A particle in a polyiamond of 23 triangles

▲A ·· ·· ·· ·· ·· ··
▼B ▲C ·· ▲D ·· ▲E ··
▲F ▼G ▲H ▼I ▲J ▼K ▲L
▼M ▲N ▼O ▲P ▼Q ▲R ··
▲S ▼T ▲U ▼V ·· ▼W ··

These equilateral triangles of side 1 are joined along their common edges. Bound the lowest eigenvalue λ₁ of the continuum −∇² with hard walls. Then enclose the next levels.

Bounds are rounded outwards (lower ones down, upper ones up), and the tabulated levels μ are rounded down. Gaps and ratios come from the printed bounds.

The area is 23√3/4, so Faber–Krahn gives λ₁ ≥ 1.824. Along the three lattice directions, chord lengths ℓ are at most (4, 4, 4) in H; (4, 4, 3) in I, J, O and P; (4, 3, 3) in N and Q. Each chord costs at least π²/ℓ², |∇ψ|² is 2/3 of the three squared derivatives' sum, and no triangle, listed or not, has a smaller Σ1/ℓ² than the first, so λ₁ ≥ (2π²/3)(1/16 + 1/16 + 1/16) ≥ 1.233.

Crouzeix–Raviart functions are linear on each triangle and match only at edge midpoints. Their lowest level μ obeys μu = 16u − 4s, where s sums u over the other edges of an edge's two triangles. By Collatz–Wielandt, the largest s/u for any positive u on the 25 inner edges bounds μ from below:

edge | u | s | s/u ≤
AB | 4 | 13 | 3.250
BC | 13 | 4 + 38 = 42 | 3.231
CG | 38 | 13 + 41 + 76 = 130 | 3.422
DI | 47 | 86 + 77 = 163 | 3.469
EK | 24 | 58 + 24 = 82 | 3.417
FG | 41 | 38 + 26 + 76 = 140 | 3.415
FM | 26 | 41 + 48 = 89 | 3.424
GH | 76 | 38 + 41 + 86 + 98 = 263 | 3.461
HI | 86 | 47 + 76 + 98 + 77 = 298 | 3.466
HO | 98 | 76 + 86 + 85 + 92 = 339 | 3.460
IJ | 77 | 47 + 86 + 58 + 76 = 267 | 3.468
JK | 58 | 24 + 77 + 76 + 24 = 201 | 3.466
JQ | 76 | 77 + 58 + 79 + 49 = 263 | 3.461
KL | 24 | 24 + 58 = 82 | 3.417
MN | 48 | 26 + 85 + 55 = 166 | 3.459
NO | 85 | 98 + 48 + 55 + 92 = 293 | 3.448
NT | 55 | 48 + 85 + 25 + 31 = 189 | 3.437
OP | 92 | 98 + 85 + 79 + 57 = 319 | 3.468
PQ | 79 | 76 + 92 + 57 + 49 = 274 | 3.469
PV | 57 | 92 + 79 + 26 = 197 | 3.457
QR | 49 | 76 + 79 + 15 = 170 | 3.470
RW | 15 | 49 | 3.267
ST | 25 | 55 + 31 = 86 | 3.440
TU | 31 | 55 + 25 + 26 = 106 | 3.420
UV | 26 | 57 + 31 = 88 | 3.385

So μ ≥ 16 − 4×170/49 = 104/49, from QR. Liu's bound 1/λ₁ ≤ 1/μ + (0.1893h)² allows for what such functions miss on triangles of side h. With h = 1 it gives λ₁ ≥ 1.972. From above, take a continuous piecewise linear ψ with these values on the lattice with h = 1/2, where dots lie on the wall:

     ·
   ·   ·
 ·   0   ·       ·       ·
   ·   1   ·   ·   ·   ·   ·
     ·   4   ·   5   ·   1   ·
   ·   8  13  13  10   5   1   ·
 ·   7  16  20  18  10   ·   ·   ·
   ·  11  19  20  13   5   ·
     ·  12  16  11   ·   1   ·
   ·   4   8   7   ·   ·   ·
 ·   ·   ·   ·   ·       ·

With Σψ² = 3427 and Σψψ′ = 8409 over neighbouring pairs, λ₁ ≤ 32(10281 − 8409)/(10281 + 8409) ≤ 3.206. On finer meshes, the same two methods give:

h | edges | μ | lower | upper | gap/upper | time
1/2 | 119 | 2.5584 | 2.501 | 3.197 | 22% | 8 ms
1/4 | 514 | 2.7169 | 2.700 | 2.958 | 8.7% | 10 ms
1/8 | 2132 | 2.781 | 2.776 | 2.877 | 3.5% | 30 ms
1/16 | 8680 | 2.8073 | 2.806 | 2.847 | 1.4% | 0.5 s (also bounding λ₂ to λ₉)

The finest mesh also proves λ₂ ≥ ρ = 6.19. For a normalized trial state u of energy Λ < ρ and a field σ with div σ = −Λu, let η² = ∫|σ − ∇u|². Lehmann–Goerisch gives 1/λ₁ ≤ 1/Λ + ρη²/(Λ²(ρ − Λ)).

degree | triangles | η² | lower | upper Λ | gap/upper | time
2 | 92 | 0.075 | 2.74 | 2.88 | 4.9% | 10 ms
4 | 92 | 0.0193 | 2.803 | 2.839 | 1.3% | 20 ms
2 | 220, graded | 0.0106 | 2.816 | 2.836 | 0.71% | 10 ms
4 | 348, graded | 9.1×10⁻⁵ | 2.82620 | 2.82637 | 0.0060% | 40 ms

With λ₆ ≥ 12.8 and five trial states of degree 4, the matrix form of the same bound gives:

level | Liu, h = 1/16 | lower | upper | upper over λ₁'s
2 | 6.199 | 6.25055 | 6.25146 | 2.21
3 | 7.186 | 7.22818 | 7.22895 | 2.56
4 | 10.69 | 10.7878 | 10.7927 | 3.82
5 | 11.89 | 11.984 | 11.998 | 4.25